One electron on the bare nuclei of C₃H₆S (SMILES C/C=C\S)

The 10 nuclei of C₃H₆S are fixed by this idealized Z-matrix, in bohr and degrees:
C1
C2 C1 2.85
C3 C2 2.55 C1 128
S4 C3 3.25 C2 125 C1 0
H5 C1 2.05 C2 114 C3 0
H6 C1 2.05 C2 110 C3 −120
H7 C1 2.05 C2 110 C3 120
H8 C2 2.05 C1 114 H5 180
H9 C3 2.05 C2 119 C1 180
H10 S4 2.55 C3 99 C2 180
One nonrelativistic electron in ℝ³ has H = −½Δ − Σ Zᵢ/rᵢ in atomic units. We enclose the deepest levels of this ion, C₃H₆S³⁹⁺.

Bounds are rounded outwards (lower ones down, upper ones up). Percentages come from the printed numbers.

Near a nucleus Z, the other 9 attract by Φ + U₁ + U₂ + …, where the multipole Uₗ has the angular mean square (Mₗrˡ)²/(2l+1), so M₁ is the field. Its 1s level should be near e = −Z²/2 − Φ. Distances are shown rounded, but all sums use them unrounded.
S4: Φ = 6/6.18 + 6/5.15 + 6/3.25 + 1/5.39 + 2×1/7.56 + 1/6.99 + 1/4.54 + 1/2.55 ≈ 5.186, so e ≈ −133.186. The fields, 0.57 from C3, 0.23 from C2, 0.16 from C1, 0.15 from H10 and 5 more, combine to M₁ = 0.952; M₂ = 0.217 and M₃ = 0.068.

Cutting space into disjoint balls and their exterior, with Neumann conditions, lowers every level. For a nucleus alone in a ball of radius d, the slopes of hydrogen's regular s and p solutions at Zd give floors, in units of Z²: S (d = 1) has its first two levels above −0.501×256 and −0.126×256; C (d = 0.7) has no level under −0.522×36; H (d = 0.6) has no level under −2.557. In S4's ball the others attract by at most Σ Z/(distance − 1) ≈ 6/5.18 + 6/4.15 + 6/2.25 + 1/4.39 + 2×1/6.56 + 1/5.99 + 1/3.54 + 1/1.55, which rounds up to 6.9. The exterior's potential is harmonic, so it is lowest on some ball's surface. For each ball, here are that attraction, the floors under its first two levels, and the floor under the potential on its surface.
ball | others | first | second | surface
C1 | 10.0 | −28.8 | – | −18.6
C2 | 11.8 | −30.6 | – | −20.4
C3 | 12.9 | −31.7 | – | −21.5
S4 | 6.9 | −135.2 | −39.2 | −22.9
H10 (the worst H) | 12.3 | −14.9 | – | −14.0
So at most one level lies under ρ = −39.2, set by S4's second level, and the ground energy is at least −135.2, against −800 for the united atom. The balls tried give no ρ a full hartree above the 1s levels of C, so those aren't enclosed.

With that count, Temple's lower bound lies about σ²/(−39.2 − e) under the energy of a trial function with variance σ². A plain 1s has σ² ≈ M₁²/Z² + 9M₂²/2Z⁴ + 45M₃²/Z⁶. The factor 1 + Σ Uₗ(1/(lZ²) + r/((l+1)Z)), over l ≤ L, cancels those multipoles and gains about 9M₁²/4Z⁴ + 15M₂²/2Z⁶ + 525M₃²/8Z⁸.
S4: σ² ≈ 0.952²/256 + 0.217²/14564 + 0.068²/372827 ≈ 0.0035, and with every remainder bounded it is at most 0.0036, costing 0.0036/94.0 = 3.8×10⁻⁵. Polarizing gains 3.1×10⁻⁵ + 2.1×10⁻⁸ + 7.1×10⁻¹¹, and leaves σ² ≤ 3.5×10⁻⁶, 2.1×10⁻⁸, 7.1×10⁻⁹ for L = 1, 2, 3.

Temple's and Ritz's bounds take 0.1 s of interval arithmetic. The table has the level's enclosure without polarization, its widths before rounding as L grows, and the best enclosure.
level | near | L=0 | widths at L=1, 2, 3 | best | width/Φ
1 | S4 | [−133.186122, −133.186083] | 4×10⁻⁸, 2×10⁻¹⁰, 8×10⁻¹¹ | [−133.186114657, −133.186114656] | 2×10⁻⁸%

To more digits S4's e is in [−133.1860836, −133.1860835], so level 1 lies between 3.10×10⁻⁵ and 3.12×10⁻⁵ below it. The balls' −135.2 was 1.5% too low.